The transverse-field Ising model on a ring of 16 with second-neighbour bonds, at Γ = 2

With Pauli matrices on 16 sites, H = C − Γ Σ Xᵢ and C = Σ J ZᵢZⱼ over 32 bonds:
J = 1 on 1–3, 1–16, 2–4, 2–16, 3–4, 4–5, 4–6, 5–7, 6–8, 7–8, 8–9, 8–10, 9–11, 10–12, 11–12, 12–13, 12–14, 13–15, 14–16, 15–16
J = −1 on 1–2, 1–15, 2–3, 3–5, 5–6, 6–7, 7–9, 9–10, 10–11, 11–13, 13–14, 14–15
Bound the lowest energy E₀.

Bounds are rounded outwards (lower ones down, upper ones up), and the values g(b) are rounded down before they are summed. Errors come from the printed bounds.

C is least, −24, in 2 configurations, such as {1,2,3,5,6,7,9,10,11,13,14,15} down, which frustrates 1–3, 5–7, 9–11, 13–15. So −24 − 16×2 = −56 ≤ E₀ ≤ −32, the energy with every X = 1. Give each site half of its bonds' energy, of size at most ½Σ|J|. Xᵢ anticommutes with that, so E₀ ≥ −16×√(2² + 2²) ≥ −45.255.

No off-diagonal element is positive, so E₀ ≥ min Hψ/ψ over configurations, for any ψ > 0 (Barta). Take ψ = r^(C/2) with r = 0.788. If flipping site i raises C by 2bᵢ, then Hψ/ψ = Σ g(bᵢ) with g(b) = −b/2 − 2×0.788ᵇ, which is at least −2.772 at b = 4, −2.242 at 2, −2 at 0, −2.221 at −2, −3.188 at −4. The worst configuration at each value of C:
C | configurations | down spins of the worst | Hψ/ψ
−24 | 2 | {1,2,3,5,6,7,9,10,11,13,14,15} | 8g(4) + 8g(2) ≥ −40.112
−20 | 72 | {1,2,3,5,6,7,9,10,11,13,14} | 7g(4) + 7g(2) + g(0) + g(−2) ≥ −39.319
−16 | 540 | {4,8,12} | 5g(4) + 8g(2) + 2g(0) + g(−4) ≥ −38.984
−12 | 2288 | {1,2,3,5,6,7,9,10,11,14} | 5g(4) + 6g(2) + 3g(0) + 2g(−4) ≥ −39.688
−8 | 6556 | {1,3,6,7,9,10,11,13,14} | 5g(4) + 4g(2) + 2g(0) + 4g(−2) + g(−4) ≥ −38.9
−4 | 13,088 | {1,2,3,5,6,7,9,11,14} | 3g(4) + 5g(2) + 4g(0) + g(−2) + 3g(−4) ≥ −39.311
0 | 18,096 | {1,2,3,5,6,9,11,14} | 3g(4) + 3g(2) + 4g(0) + 3g(−2) + 3g(−4) ≥ −39.269
4 | 15,952 | {1,3,5,6,7,9,11,14} | g(4) + 4g(2) + 5g(0) + 2g(−2) + 4g(−4) ≥ −38.934
8 | 7250 | {1,2,3,6,9,11,14} | g(4) + 2g(2) + 6g(0) + 2g(−2) + 5g(−4) ≥ −39.638
12 | 1624 | {1,3,6,9,11,12} | 2g(2) + 4g(0) + 6g(−2) + 4g(−4) ≥ −38.562
16 | 68 | {1,3,6,9,11,14} | 6g(0) + 4g(−2) + 6g(−4) ≥ −40.012
So Barta's bound is E₀ ≥ −40.112.

The eigenvector certifies −36.94863 ≤ E₀ ≤ −36.94862. It has mean X ≈ 0.81, and weight ≈ 0.019 on the 2 minima of C. Optimized Barta and Rayleigh bounds, with sizes counted after symmetry, and errors from that upper end relative to the 4.94862 that it gains below −32:
  log ψ ∝ C (1 parameter, 0.1 s): −40.082 (63%) and −36.773 (3.5%)
  a weight per bond (5 parameters, 0.1 s): −38.805 (38%) and −36.832 (2.4%)
  + ZᵢZⱼ at distance 2 (10 parameters, 0.3 s): −37.708 (15%) and −36.929 (0.40%)
  + all ZᵢZⱼ (20 parameters, 0.3 s): −37.566 (12%) and −36.9386 (0.20%)
  + any function of each bᵢ (26 parameters, 0.9 s): −37.169 (4.5%) and −36.9466 (0.041%)
Minimizing ⟨H⟩ subject only to ⟨O†O⟩ ≥ 0 needs no enumeration. It gives −37.639 (14%; 63 moments) with O spanned by 1 and single Paulis, −37.639 (14%; 177 moments, 0.1 s) with bond ZZ too and −36.989 (0.82%; 1474 moments, 5 s) with all bond strings.

The two simple lower bounds at other fields, each retuned, with wC shared out among the sites and the rest bounded by C's minimum:
Γ | w | anticommutation ≥ | r | Barta ≥ | E₀ ≤
0.25 | 0.15 | −26.65 | 0.46 | −24.52 | −24.18
1 | 0.55 | −34.59 | 0.668 | −29.17 | −27.04
3 | 1 | −57.69 | 0.8474 | −53.62 | −51.07
10 | 1 | −163.17 | 0.9508 | −161.71 | −160.83